How low can the lattice energy of rigid-ion Cs₂SiF₆ be, over all crystal structures?

Ions are modelled as classical hard spheres with central point charges: Cs⁺ of radius 1.7 Å, Si⁴⁺ of radius 0.35 Å and F⁻ of radius 1.35 Å. Two ions that don't overlap have the energy Z_i Z_j/r, with r in Å, so the unit is e²/(4πε₀ Å), about 14.4 eV. The radii only define a model, which needn't reproduce a real compound. Bound E₀, the infimum of the Ewald energy per formula unit over all periodic arrangements with the composition Cs₂SiF₆, at any density and with any cell.

Bounds are rounded outwards (lower ones down, upper ones up), and the separate crystals' energies up. Gaps come from the printed bounds, as does the final percentage saved, which is rounded up.

Onsager spreads each charge over its ion's surface. By Newton's theorem no pair energy changes, and the total with the self-energies Z²/(2R) is a nonnegative field energy. So E₀ ≥ −(2/1.7 + 16/0.35 + 6/1.35)/2 ≈ −(1.1765 + 45.7143 + 4.4444)/2 ≥ −25.7. Shells of like sign may overlap, since that only lowers their repulsion. So the cations' shells can grow by δ if the anions' shrink by δ. The best δ solves 2/(1.7 + δ)² + 16/(0.35 + δ)² = 6/(1.35 − δ)², and δ = 0.71 gives E₀ ≥ −(2/2.41 + 16/1.06 + 6/0.64)/2 ≈ −(0.8299 + 15.0943 + 9.375)/2 ≥ −12.65.

The contact distances are Cs–Cs 3.4, Cs–Si 2.05, Cs–F 3.05, Si–Si 0.7, Si–F 1.7, F–F 2.7, and the radius ratios are 1.26 and 0.26. Each structure type (or its antitype) below has its free parameters tuned within a range and is shrunk until ions touch. Only the nearest shells are listed.
type | F around Cs | F around Si | touching, to 0.5% | volume (Å³) | E, at most
K₂PtCl₆ | 12 at 3.14, 12 at 5.17 | 6 at 1.91, 24 at 5.08 | F–F | 173 | −8.40
The first is Fm-3m with a = 8.839, Cs at (1/4, 1/4, 1/4), Si at (0, 0, 0), F at (0.216, 0, 0). Separate crystals, 2 CsF (CsCl type, −0.5779 each) + SiF₄ (SiF₄ type, −7.5055), give −8.66, which is lower.
The K₂PtCl₆ type lies 4.25 above the better smearing bound. Overlapping shells account (from unrounded values) for 0.2% (Cs–Cs), and field energy for the rest.

More generally, replace each pair energy by a smooth h_ij(r) that is no larger beyond contact. If the matrix of Fourier transforms ĥ_ij(k) is positive semidefinite, the sum of h over all pairs and self-pairs is a sum of squares over k, so E₀ ≥ −[2h_CsCs(0) + h_SiSi(0) + 6h_FF(0)]/2. A semidefinite program takes h_ij as a Gaussian-smoothed pair energy plus a polynomial in r² times a Gaussian, and interval arithmetic verifies it. Its dual is the relaxed optimum, a set of neighbour shells (uncertified, and counted only above 0.02 neighbours) that no crystal need have. Gaps are relative to the best lattice energy found.
method | F touching Cs | F touching Si | h_CsCs(0), h_SiSi(0), h_FF(0) | lower bound | gap | seconds (per Gaussian width)
ionic radii | – | – | 0.588, 45.714, 0.741 | −25.7 | 197% | –
shifted radii | – | – | 0.4149, 15.0943, 1.5625 | −12.65 | 46% | –
degree 3 | 0 | 8.21 | 0.477, 10.281, 1.554 | −10.28 | 19% | 1.3
degree 7 | 0.81 | 7.64 | 0.367, 10.534, 1.446 | −9.98 | 15% | 3.5
degree 15 | 1.78 | 7.47 | 0.348, 10.456, 1.453 | −9.94 | 15% | 4.5
degree 23 | 1.79 | 7.47 | 0.347, 10.456, 1.453 | −9.94 | 15% | 7.8
So −9.94 ≤ E₀ ≤ −8.66.

nearest shells | relaxed optimum | K₂PtCl₆ type
Cs around Cs | – | 6 at 4.42, 12 at 6.25
Si around Cs | 1.11 at 4.83, 1.19 at 5.89 | 4 at 3.83, 12 at 7.33
F around Cs | 1.79 at 3.05, 5.53 at 5.14 | 12 at 3.14, 12 at 5.17
Si around Si | 5.43 at 3.52, 9.95 at 4.43 | 12 at 6.25, 6 at 8.84
F around Si | 7.47 at 1.70, 36.8 at 3.80 | 6 at 1.91, 24 at 5.08
F around F | 11.8 at 2.70, 16.7 at 4.23 | 4 at 2.70, 4 at 3.55
Without the hard cores between like charges, the bound falls to −11.38, and the optimum has F–F pairs at 1.71.

So forming Cs₂SiF₆ from the separate crystals above can save at most 15% of their lattice energy.